The order of the low levels of LiHe₂⁵⁺ (line, R = 2 bohr)

Two electrons move in the continuum around fixed nuclei: He(1), Li and He(2) lie on a line in that order, with spacing R, where R = 2. In atomic units Ĥ = h₁ + h₂ + 1/r₁₂, with h = −∇²/2 − 2/r_He(1) − 3/r_Li − 2/r_He(2). Energies omit the nuclear repulsion, 2·6/2 + 4/4 = 7. The point group is D∞h, of whose rotations about the z axis only multiples of 45° are used to sort the states. Levels are numbered 1¹Σg⁺, 2¹Σg⁺, … in each sector. How much of their order can be proved?

Bounds are rounded outwards (lower ones down, upper ones up). Gaps come from the printed numbers.

The states of h below −1.2 are counted by the eigenvalues above 1 of its Birman–Schwinger kernel. Expanding that in 1950 Sturmians, with a bound on the rest, shows that eigenvalue number 27 is at most 0.976, so there are only 26: 6×σg + 4×σu + 3×πu + 2×πg + δg + δu + φu. Gaussian orbitals |i⟩ approximate those, and 2×πu + 2×σg + πg + 2×σu more allow for correlation. Bounds on their residuals prove h ≥ Σ eᵢ|i⟩⟨i| − 1.2(1 − P), where P projects on all 36. These are the main ones used below, with their radius about the centre of charge, their mean inverse distance from each kind of centre (which shows where they sit) and their e:

orbital | √⟨r²⟩ | ⟨1/r_He(1)⟩ | ⟨1/r_Li⟩ | e
1σg | 0.582 | 0.50 | 2.99 | −6.505
1σu | 1.94 | 1.07 | 0.59 | −4.101
2σg | 2.03 | 1.13 | 0.60 | −4.006
1πu | 1.55 | 0.46 | 0.85 | −2.894
2σu | 1.8 | 0.71 | 0.85 | −2.613
3σg | 1.9 | 0.52 | 0.87 | −2.559
1πg | 2.3 | 0.50 | 0.51 | −2.189
4σg | 3.1 | 0.44 | 0.47 | −1.859
3σu | 3.1 | 0.46 | 0.37 | −1.810

Without repulsion a configuration has its bare energy, the sum of its e. A state with an electron outside P is only known to lie above −6.505 − 1.2 = −7.705, a ceiling on every bound from these orbitals. Bazley's projection restores part of the repulsion: by Cauchy–Schwarz, 1/r₁₂ is at least the operator that is (Q r₁₂ Q)⁻¹ on a set Q of configurations and 0 elsewhere, so that replacement lowers every level. Here Q holds all 1296 products, and the true Ĥ in the same space gives upper bounds (36 s). Each gap is relative to the level's distance below the one-electron ion at −6.503.

level | leading configuration (uncertified) | its bare energy | lower | upper | gap
1¹Σg⁺ | (1σg)² 95% | −6.505 − 6.505 = −13.010 | −11.446 | −11.291 | 3.2%
1³Σu⁺ | 1σg 1σu 99% | −6.505 − 4.101 = −10.606 | −10.065 | −10.054 | 0.31%
1¹Σu⁺ | 1σg 1σu 98% | −6.505 − 4.101 = −10.606 | −10.044 | −10.030 | 0.40%
1³Σg⁺ | 1σg 2σg over 99% | −6.505 − 4.006 = −10.511 | −9.993 | −9.982 | 0.32%
2¹Σg⁺ | 1σg 2σg 96% | −6.505 − 4.006 = −10.511 | −9.951 | −9.921 | 0.88%
1³Πu | 1σg 1πu 96% | −6.505 − 2.894 = −9.399 | −8.711 | −8.692 | 0.87%
1¹Πu | 1σg 1πu 92% | −6.505 − 2.894 = −9.399 | −8.654 | −8.616 | 1.8%
2³Σg⁺ | 1σg 3σg 96% | −6.505 − 2.559 = −9.064 | −8.474 | −8.459 | 0.77%
2³Σu⁺ | 1σg 2σu 96% | −6.505 − 2.613 = −9.118 | −8.431 | −8.405 | 1.4%
3¹Σg⁺ | 1σg 3σg 86% | −6.505 − 2.559 = −9.064 | −8.393 | −8.342 | 2.8%
2¹Σu⁺ | 1σg 2σu 92% | −6.505 − 2.613 = −9.118 | −8.346 | −8.295 | 2.8%
1³Πg | 1σg 1πg 97% | −6.505 − 2.189 = −8.694 | −8.223 | −8.209 | 0.82%
1¹Πg | 1σg 1πg 97% | −6.505 − 2.189 = −8.694 | −8.221 | −8.205 | 0.94%
3³Σg⁺ | 1σg 4σg 95% | −6.505 − 1.859 = −8.364 | −7.997 | −7.966 | 2.1%
3³Σu⁺ | 1σg 3σu 98% | −6.505 − 1.810 = −8.315 | −7.978 | −7.952 | 1.8%
3¹Σu⁺ | 1σg 3σu 98% | −6.505 − 1.810 = −8.315 | −7.977 | −7.951 | 1.8%
4¹Σg⁺ | 1σg 4σg 81% | −6.505 − 1.859 = −8.364 | −7.977 | −7.923 | 3.8%

The same calculation puts every other level at −7.895 or above, so exactly 7·1 + 2·2 + 6·3 + 2·6 = 41 states lie lower, counting each level's spin and spatial degeneracy. The proved order is 1¹Σg⁺ < 1³Σu⁺ < 1¹Σu⁺ < 1³Σg⁺ < 2¹Σg⁺ < 1³Πu < 1¹Πu < 2³Σg⁺ < 2³Σu⁺ < {3¹Σg⁺, 2¹Σu⁺} < {1³Πg, 1¹Πg} < {3³Σg⁺, 3³Σu⁺, 3¹Σu⁺, 4¹Σg⁺}, with overlapping enclosures in braces. Repulsion puts 2³Σg⁺ below 2¹Σu⁺, although 1σg 3σg starts 0.054 above 1σg 2σu.

Separate Temple–Lehmann bounds with correlated Gaussians narrow 1¹Σg⁺ to [−11.3034945, −11.3034501], 1³Σu⁺ to [−10.0551877, −10.0551719] and 1¹Σu⁺ to [−10.0321176, −10.0321023].

Where one configuration makes up at least half of both a triplet and a singlet of the same symmetry, the best of these enclosures test Hund's rule. The means are those of the pure configuration in each spin:

configuration | levels | ⟨r₁₂⟩ | ⟨1/r₁₂⟩ | singlet − triplet | lower level
1σg 1σu | 1³Σu⁺, 1¹Σu⁺ | 1.97, 1.92 | 0.567, 0.607 | [0.0230543, 0.0230854] | triplet
1σg 2σg | 1³Σg⁺, 2¹Σg⁺ | 2.04, 2.02 | 0.535, 0.591 | [0.031, 0.072] | triplet
1σg 1πu | 1³Πu, 1¹Πu | 1.58, 1.47 | 0.753, 0.887 | [0.038, 0.095] | triplet
1σg 3σg | 2³Σg⁺, 3¹Σg⁺ | 1.85, 1.82 | 0.631, 0.791 | [0.066, 0.132] | triplet
1σg 2σu | 2³Σu⁺, 2¹Σu⁺ | 1.71, 1.61 | 0.739, 0.895 | [0.059, 0.136] | triplet
1σg 1πg | 1³Πg, 1¹Πg | 2.24, 2.24 | 0.505, 0.512 | [−0.012, 0.018] | undecided
1σg 4σg | 3³Σg⁺, 4¹Σg⁺ | 2.99, 2.98 | 0.407, 0.446 | [−0.011, 0.074] | undecided
1σg 3σu | 3³Σu⁺, 3¹Σu⁺ | 3.04, 3.04 | 0.368, 0.371 | [−0.025, 0.027] | undecided